The vertical doublet–quartet gap of AlGe, by partitioning

AlGe has a bond of 2.48 Å, with z pointing from Al to Ge. Ĥ is the Coulomb Hamiltonian of 7 electrons (38 more are frozen) in 8 orbitals: 10σ² 11σ² 12σ¹ 5π² of Hartree–Fock (ROHF) in cc-pVTZ, and the 3 virtual combinations closest to the STO-3G space. Its rounded integrals define a finite-basis problem, not the continuum one. Energies are in mEh, with totals counted from E(ROHF) = −2317.295 Eh. The spin-averaged Fock levels are 10σ −593 (80% on Ge), 11σ −380 (77% on Al), 12σ −135 (65% on Ge), 5π −118 (86% on Ge), 6π 246 (85% on Al) and 13σ 426 (65% on Al). Percentages are uncertified weights of orbitals on atoms and, below, of vectors in excitations i → a of the ROHF determinant (only the largest are listed). The active orbitals are then relaxed to minimize the mean energy of the two states below (CASSCF), and keep their names.

Bound G = E(quartet) − E(doublet) between the lowest states of each spin in these orbitals (labels in C₂v), from growing sets of perturbatively selected configurations. Bounds are rounded outwards. Widths are taken from the printed bounds; other table entries, intermediate steps and diagnostics use unrounded values.

As an exception, the bounds on G come from the printed bounds on the two energies. The Ritz bound U is rounded up.

Each set starts from the heaviest configuration in its spin's lowest state, as found by an untimed diagonalization. The kept configurations give a Ritz bound U, with residual r. Replacing Ĥ's block among the others by anything smaller gives a lower bound, as a small Schur complement. Two choices are a flat floor q, and a scaled diagonal U + κ(D − U), with D each configuration's mean energy. The best q and κ are found from that whole block, and proved by Cholesky factorizations. For small r, the scaled bound is usually about U − e₂/κ, where e₂ = Σr²/(D − U) is the second-order correction.

The doublet (560 ²A₂ states) starts from ROHF's occupations. Its largest second-order terms are 13.2 (11σ → 13σ), 9.35 (11σ² → 6π²) and 7.80 (12σ 5π → 6π 13σ). 
kept | ms | U | ‖r‖ | q | flat bound | e₂ | κ | scaled bound | state that limits κ
2 | 76 | 44.9 | 184 | 84 | −120.7 | 64.8 | 0.16 | −99.4 | 62% 5π → 6π
7 | 87 | 33.1 | 167 | 85 | −110.7 | 51.4 | 0.21 | −83.1 | 64% 5π → 6π
17 | 90 | 13.6 | 139 | 90 | −95.0 | 31.6 | 0.28 | −64.3 | 69% 5π → 6π
48 | 96 | −7.4 | 94.8 | 274 | −39.7 | 9.92 | 0.59 | −24.8 | 12% 11σ 12σ → 5π 6π
116 | 110 | −15.2 | 52.6 | 399 | −22.6 | 2.64 | 0.63 | −19.7 | 23% 10σ 11σ → 6π²
252 | 200 | −17.49 | 26.3 | 427 | −19.17 | 0.565 | 0.71 | −18.34 | 27% 10σ 11σ → 6π²
With 116 kept, the scaled bound is 1.6 under the uncertified −18.098, and the flat one 4.5. Plain U − e₂ is no bound: with 17 kept it gives −18.0, above that −18.098.

The quartet (352 ⁴A₂ states) starts from ROHF's occupations. Its largest second-order terms are 9.38 (11σ² → 6π²), 8.17 (11σ → 13σ) and 7.80 (11σ 5π → 12σ 6π). With a residual norm of 171.14 and q = 57, the flat bound is 30.34 − √(26.66² + 171.14²) ≈ −142.9.
kept | ms | U | ‖r‖ | q | flat bound | e₂ | κ | scaled bound | state that limits κ
1 | 34 | 3.7 | 171 | 57 | −142.9 | 56.5 | 0.23 | −115.6 | 57% 11σ → 12σ
5 | 33 | −3.2 | 159 | 61 | −133.6 | 45.2 | 0.27 | −102.0 | 52% 11σ → 12σ
16 | 32 | −25.3 | 114 | 85 | −102.5 | 20.2 | 0.40 | −71.7 | 52% 11σ → 12σ
35 | 33 | −37.3 | 82.6 | 225 | −64.2 | 7.95 | 0.61 | −51.0 | 19% 11σ 5π² → 12σ 6π²
78 | 39 | −43.5 | 49.3 | 315 | −51.3 | 2.39 | 0.68 | −47.4 | 37% 11σ 5π² → 12σ 6π²
160 | 66 | −45.51 | 26.3 | 321 | −47.63 | 0.562 | 0.73 | −46.34 | 68% 11σ 12σ → 6π²
With 78 kept, the scaled bound is 1.3 under the uncertified −46.116, and the flat one 5.2. Plain U − e₂ is no bound: with 16 kept it gives −45.5, above that −46.116. Ignoring the signs outside the kept 78, as Gershgorin's discs do, would cut κ from 0.68 to 0.03.

Factorizations show that no other symmetry of either spin in this space falls below its bound. Row by row, with the better lower bound, G lies in [−160.5, 103.1], [−135.1, 79.9], [−85.3, 39.0], [−43.6, −12.5], [−32.2, −23.8] and [−28.85, −27.17]. The last is [−0.786, −0.739] eV, with a width of 6.0% of the uncertified |G| = 28.02 mEh. In this space the quartet is lower, as row 4 is the first to show.

Varying Al–Ge, with new orbitals and about 45% kept:
Al–Ge | doublet | energy | quartet | energy | G
2.20 Å | ²A₂, 87% ROHF's occupations | [−2.46, −1.82] | ⁴A₂, 91% ROHF's occupations | [−28.28, −27.70] | [−26.46, −25.24]
2.48 Å | ²A₂, 84% ROHF's occupations | [−18.34, −17.49] | ⁴A₂, 89% ROHF's occupations | [−46.34, −45.51] | [−28.85, −27.17]
2.90 Å | ²B₁, 88% 5π → 12σ | [−13.18, −12.43] | ⁴A₂, 90% ROHF's occupations | [−36.10, −35.40] | [−23.67, −22.22]
3.30 Å | ²B₁, 85% 5π → 12σ | [−1.63, −1.04] | ⁴A₂, 89% ROHF's occupations | [−16.55, −15.85] | [−15.51, −14.22]
4.00 Å | ²A₂, 92% ROHF's occupations | [21.530, 21.565] | ⁴A₂, 93% ROHF's occupations | [11.366, 11.412] | [−10.199, −10.118]

So G is lower at 2.48 Å than at any other value shown.